Replacing the long-range repulsion in a C₁₂H₁₀ hydrocarbon with two squares by a short-range lower bound

The molecule is C₁₂H₁₀, with the SMILES C=CC=C1C=CC1=C1C=CC1=C. Its 12 carbons, numbered in that order, have one π orbital each, and the 13 bonds are 1–2–…–12, 4–7 and 8–11. The Hamiltonian is H = −t Σ hᵢⱼ + U Σ nᵢ↑nᵢ↓ + Σ Vᵢⱼ(nᵢ − 1)(nⱼ − 1), where hᵢⱼ = Σσ (c†ᵢσ cⱼσ + h.c.) hops along a bond. Here t = 2.4 eV and U = 8 eV. The geometry is idealized as flat, with bonds of 1.4 Å, regular rings, radial bonds from the rings and 120° angles in the chains; 1–2–3–4, 2–3–4–7 and 4–7–8–11 are trans. The last sum has each pair of atoms once. At r Å apart, Vᵢⱼ is the screened form U/(2√(1 + 0.6117r²)) rounded to 0.01 eV, which at the shortest distances gives 2.70 eV at 1.40 Å, 2.17 eV at 1.98 Å and 1.87 eV at 2.42 Å.

E₀ is the lowest energy of this finite Pariser–Parr–Pople model with 12 π electrons. How much of the repulsion can a short-range model keep, while staying below it as an operator?

Bounds are rounded outwards (lower ones down, upper ones up), and the uniform repulsion W is rounded down. Errors come from the printed numbers.

Up to one-body terms the repulsion is ½Σᵢⱼ Vᵢⱼnᵢnⱼ, with Vᵢᵢ = U. Some of its rows are:
atom 1: 8.00, 2.70, 1.87, 1.31, 1.09, 0.89, 0.99, 0.87, 0.86, 0.70, 0.70, 0.61
atom 2: 2.70, 8.00, 2.70, 1.87, 1.53, 1.15, 1.28, 1.04, 0.98, 0.79, 0.82, 0.70
atom 3: 1.87, 2.70, 8.00, 2.70, 1.77, 1.42, 1.77, 1.42, 1.32, 0.99, 1.03, 0.85
atom 4: 1.31, 1.87, 2.70, 8.00, 2.70, 2.17, 2.70, 1.77, 1.42, 1.10, 1.24, 1.03
atom 5: 1.09, 1.53, 1.77, 2.70, 8.00, 2.70, 2.17, 1.42, 1.10, 0.93, 1.10, 0.99
atom 6: 0.89, 1.15, 1.42, 2.17, 2.70, 8.00, 2.70, 1.77, 1.24, 1.10, 1.42, 1.32

Put xᵢ = nᵢ − 1, so that Σxᵢ = 0; all eigenvalues below are on such neutral vectors. If V − W is positive semidefinite on them, dropping ½x·(V − W)x can only lower the energy. This is Onsager's argument, and it leaves the repulsion W and a one-body potential. The simpler model's ground state, tried in the full H, also gives an upper bound. A uniform on-site W can be as large as V's least eigenvalue, 4.557 eV, whose charge pattern is (0.02, −0.08, 0.19, −0.40, 0.22, −0.24, 0.50, −0.48, 0.22, −0.18, 0.34, −0.11). With W = 4.55 eV, the dropped term's mean in H's numerical ground state is spread over V's eigenvectors as follows.

eigenvalue v | ⟨x²⟩ along it | ½(v − 4.55)⟨x²⟩
4.557 | 0.5558 | 0.002
4.708 | 0.4953 | 0.039
4.945 | 0.4740 | 0.094
5.234 | 0.4375 | 0.150
5.299 | 0.4375 | 0.164
5.318 | 0.4370 | 0.168
6.154 | 0.2422 | 0.194
6.316 | 0.2146 | 0.189
7.163 | 0.1794 | 0.234
9.170 | 0.1077 | 0.249
11.687 | 0.0449 | 0.160

A small semidefinite program then chooses, for each of three ranges, a W that is positive semidefinite on neutral vectors and makes that mean nearly least, and V − W ⪰ 0 is checked exactly after rounding. The longest-ranged W is not shown. The table has each entry where some W isn't 0.

atom or pair | V | W on-site | W up to one bond
1 | 8.00 | 6.11 | 6.32
2 | 8.00 | 4.05 | 5.73
3 | 8.00 | 5.40 | 5.43
4 | 8.00 | 3.94 | 5.32
5 | 8.00 | 4.99 | 5.81
6 | 8.00 | 4.86 | 5.48
7 | 8.00 | 4.46 | 5.09
8 | 8.00 | 4.40 | 5.44
9 | 8.00 | 4.92 | 6.00
10 | 8.00 | 5.08 | 5.53
11 | 8.00 | 3.93 | 5.11
12 | 8.00 | 6.05 | 6.39
1–2 | 2.70 | 0 | 0.89
2–3 | 2.70 | 0 | 0.39
3–4 | 2.70 | 0 | 0.47
4–5 | 2.70 | 0 | 0.42
4–7 | 2.70 | 0 | 0.25
5–6 | 2.70 | 0 | 0.55
6–7 | 2.70 | 0 | 0.21
7–8 | 2.70 | 0 | 0.42
8–9 | 2.70 | 0 | 0.55
8–11 | 2.70 | 0 | 0.24
9–10 | 2.70 | 0 | 0.67
10–11 | 2.70 | 0 | 0.13
11–12 | 2.70 | 0 | 0.64

Each interacting model's energy is certified by Barta's inequality in Lieb's cone of spin-reflection-positive states, in about 14 s. The best determinant found, which breaks spin symmetry with |n↑ − n↓| up to 0.64, gives −20.428 eV, which is 2.373 eV above the last row's upper bound. Errors are measured from that bound, as shares of this correlation energy.

W | largest eigenvalue of V − W | dropped term's mean in H's state | Σ⟨nᵢ↑nᵢ↓⟩ in the simpler model | E₀ ≥ | E₀ ≤ | lower bound's error
none (Hartree) | 11.69 | 9.892 | 3.00 | −35.983 | −19.301 | 555%
uniform on-site | 7.14 | 1.643 | 2.02 | −24.590 | −22.637 | 75%
on-site | 6.93 | 1.205 | 1.95 | −24.106 | −22.688 | 55%
up to one bond | 5.15 | 0.558 | 1.89 | −23.389 | −22.769 | 25%
up to two bonds | 3.17 | 0.234 | 1.84 | −23.042 | −22.796 | 10%
all of V | 0.00 | 0.000 | 1.81 | −22.803 | −22.801 | –

Cutting V off in the fluctuations x, while keeping the one-body potential, isn't safe. Taking U alone or U and the bonds' Vᵢⱼ as W leaves least eigenvalues of −3.44 and −3.61 eV in V − W, and gives energies of about −18.751 and −22.604 eV, both above E₀.